Heat-bath dynamics of sequences of 4 letters with forbidden neighbours

Each site of an infinite chain holds one of a, b, c, d. There may be no string ad, bc, cb or da. A configuration's weight has a factor 2 for each a, 2 for each b and 2 for each c. At rate 1 each site is redrawn given all the others. Bound the generator's gap Δ in equilibrium.

All bounds are rounded outwards (lower ones down, upper ones up). The percentage width comes from the printed bounds, as does the percentage after “at least”, which is rounded down.

Minus the generator is H = Σhᵢ, with projectors hᵢ = 1 − (conditional average over site i). In each context, with a dot for that site, the odds of a:b:c:d are
1:1:1:0 in a·a
1:1:0:0 in a·b b·a
1:0:1:0 in a·c c·a
0:1:1:0 in a·d d·a
2:2:0:1 in b·b
2:0:0:1 in b·c c·b
0:2:0:1 in b·d d·b
2:0:2:1 in c·c
0:0:2:1 in c·d d·c
0:2:2:1 in d·d
The moves connect all fillings of 2 or more sites, so only constants are invariant.

Path coupling gives Δ ≥ κ if a one-site difference between two copies always heals faster, by κ, than it spreads. The same update rule extends to forbidden configurations, so the copies may pass through those. The difference heals at rate 1, and spreads at the total variation by which it shifts a neighbour's law. When the site beyond is a, b, c, d, that is:
difference | either side | worst total
a/b | 1/3, 1/5, 1/2, 1/2 | 1
a/c | 1/3, 1/2, 1/5, 1/2 | 1
a/d | 1/3, 1/2, 1/2, 1/5 | 1
b/c | 1/2, 2/5, 2/5, 2/3 | 4/3
b/d | 1/2, 2/5, 2/3, 2/5 | 4/3
c/d | 1/2, 2/3, 2/5, 2/5 | 4/3
So κ = 1 − 4/3 = −1/3, which fails.

H² is H plus anticommutators, and only nearby ones can be negative. They obey {hᵢ,hⱼ} ≥ −c(hᵢ + hⱼ), with c the largest canonical correlation below 1 between the two sites, given the rest. The leading cases, one for each nonzero value:
context | joint weights | c²
a··a | [[1,1,1,0], [1,1,0,0], [1,0,1,0], [0,0,0,0]] | (36x − 1)(4x − 1) = 0, x = 1/4
a··b | [[2,2,0,0], [2,2,0,1], [2,0,0,1], [0,0,0,0]] | 180x² − 43x + 1 = 0, x = 0.213
a··d | [[0,2,2,0], [0,2,0,1], [0,0,2,1], [0,0,0,0]] | (6x − 1)(3x − 1) = 0, x = 1/3
b··b | [[4,4,0,0], [4,4,0,2], [0,0,0,0], [0,2,0,1]] | (36x − 1)(25x − 4) = 0, x = 4/25
b··c | [[4,0,4,0], [4,0,0,2], [0,0,0,0], [0,0,2,1]] | 324x² − 153x + 16 = 0, x = (17 + √33)/72
b··d | [[0,4,4,0], [0,4,0,2], [0,0,0,0], [0,2,2,1]] | 675x² − 204x + 4 = 0, x = 0.281
d··d | [[0,0,0,0], [0,4,0,2], [0,0,4,2], [0,2,2,1]] | (225x − 4)(9x − 4) = 0, x = 4/9
So c ≤ 2/3: H² ≥ (1 − 2c)H has coefficient −1/3 and fails.

The transfer matrix on a, b, c, d is [[2,2,2,0], [2,2,0,1], [2,0,2,1], [0,2,2,1]]. From (x − 2)(x³ − 5x² − 4x + 12) = 0 its top eigenvalue is 5.328, with left vector (1, 0.8320, 0.8320, 0.3845) and right (1, 0.8320, 0.8320, 0.7689). Unrounded, these give P(aa) = 0.1401, P(ab) = 0.1165, P(ac) = 0.1165, P(ba) = 0.1165, P(bb) = 0.0970, P(bd) = 0.0448, P(ca) = 0.1165, P(cc) = 0.0970, P(cd) = 0.0448, P(db) = 0.0448, P(dc) = 0.0448, P(dd) = 0.0207.

Upper bounds. A test function Σₓe^(ikx)uₓ gives Δ ≤ f/S, its Dirichlet form over its variance, per site. Below, [w] is 1 where the string w occurs and 0 elsewhere. For u = [b] − [c] at k = 0, f sums probability × rate × |change|² over one direction of each move that contributes: a(b→a)a 0.0526 × 1/3 × 1; a(b→a)b 0.0437 × 1/2 × 1; a(c→a)a 0.0526 × 1/3 × 1; a(c→a)c 0.0437 × 1/2 × 1; a(c→b)a 0.0526 × 1/3 × 4; a(c→b)d 0.0202 × 1/2 × 4; b(b→a)a 0.0437 × 1/2 × 1; b(b→a)b 0.0364 × 2/5 × 1; b(d→b)b 0.0182 × 2/5 × 1; b(d→b)d 0.00841 × 2/3 × 1; c(c→a)a 0.0437 × 1/2 × 1; c(c→a)c 0.0364 × 2/5 × 1; c(d→c)c 0.0182 × 2/5 × 1; c(d→c)d 0.00841 × 2/3 × 1; d(c→b)a 0.0202 × 1/2 × 4; d(c→b)d 0.00777 × 2/5 × 4; d(d→b)b 0.00841 × 2/3 × 1; d(d→b)d 0.00389 × 2/5 × 1; d(d→c)c 0.00841 × 2/3 × 1; d(d→c)d 0.00389 × 2/5 × 1. S is the Fourier sum of the covariances at all distances, and both come from unrounded values. The best few distinct bounds from each length of string, with k the best multiple of π/2 or π/3 for each u:
u | mean | covariance at distance 0, 1, … | k | S | f | Δ ≤
[b] | 0.258 | 0.192, 0.0302, 0.0243 | 0 | 0.3197 | 0.1367 | 0.428
[a] − [d] | 0.263 | 0.414, 0.0917, 0.0272 | 0 | 0.668 | 0.347 | 0.520
[b] − [c] | 0 | 0.517, 0.194, 0.0728 | 0 | 1.137 | 0.3551 | 0.313
[b] − [d] | 0.148 | 0.347, 0.00615, 0.0381 | 0 | 0.451 | 0.256 | 0.568
[ab] | 0.117 | 0.103, −0.0136, 0.00284 | 0 | 0.0794 | 0.0791 | 0.997
[bb] | 0.0970 | 0.0876, 0.0270, 0.00426 | 0 | 0.1596 | 0.1423 | 0.892
Optimizing u on 2, 3, 4, 5 sites (8, 24, 72, 216 parameters, 0.2 s) gives Δ ≤ 0.313, 0.2935, 0.29301, 0.29298 at k = 0.

Lower bounds. Let εₘ be the least nonzero level of m consecutive terms with the worst fixed boundary. Terms more than 1 apart commute, so their products are ≥ 0, and ‖h‖ ≤ 1. Squaring the block and adding its translates, as Knabe did, then gives Δ ≥ (mεₘ − 1)/(m − 1). Gosset and Mozgunov's weights j(m + 1 − j) on the terms give (35/32)(ε₅ − 1/7) at m = 5. A semidefinite program also finds a γ for which H² − γH splits into positive m-term pieces and positive distant products, so Δ ≥ γ.
m | largest matrix | εₘ ≥ | that boundary | Knabe | Gosset–Mozgunov | unknowns in the program | γ | seconds
2 | 7 | 1/3 | d…d | none | none | 24 | fails (≈ −0.15) | 0.03
3 | 21 | 0.3365 | d…d | 0.00475 | 0.0506 | 312 | 0.262 | 0.1
4 | 61 | 0.3126 | d…d | 0.0834 | 0.134 | 3120 | 0.29232 | 7
5 | 183 | 0.3131 | d…d | 0.141 | 0.186 | – | not run | 0.4

So 0.29232 ≤ Δ ≤ 0.29298, a width of 0.23% of the upper bound. The level ε₅ exceeds Δ by at least 6.8%.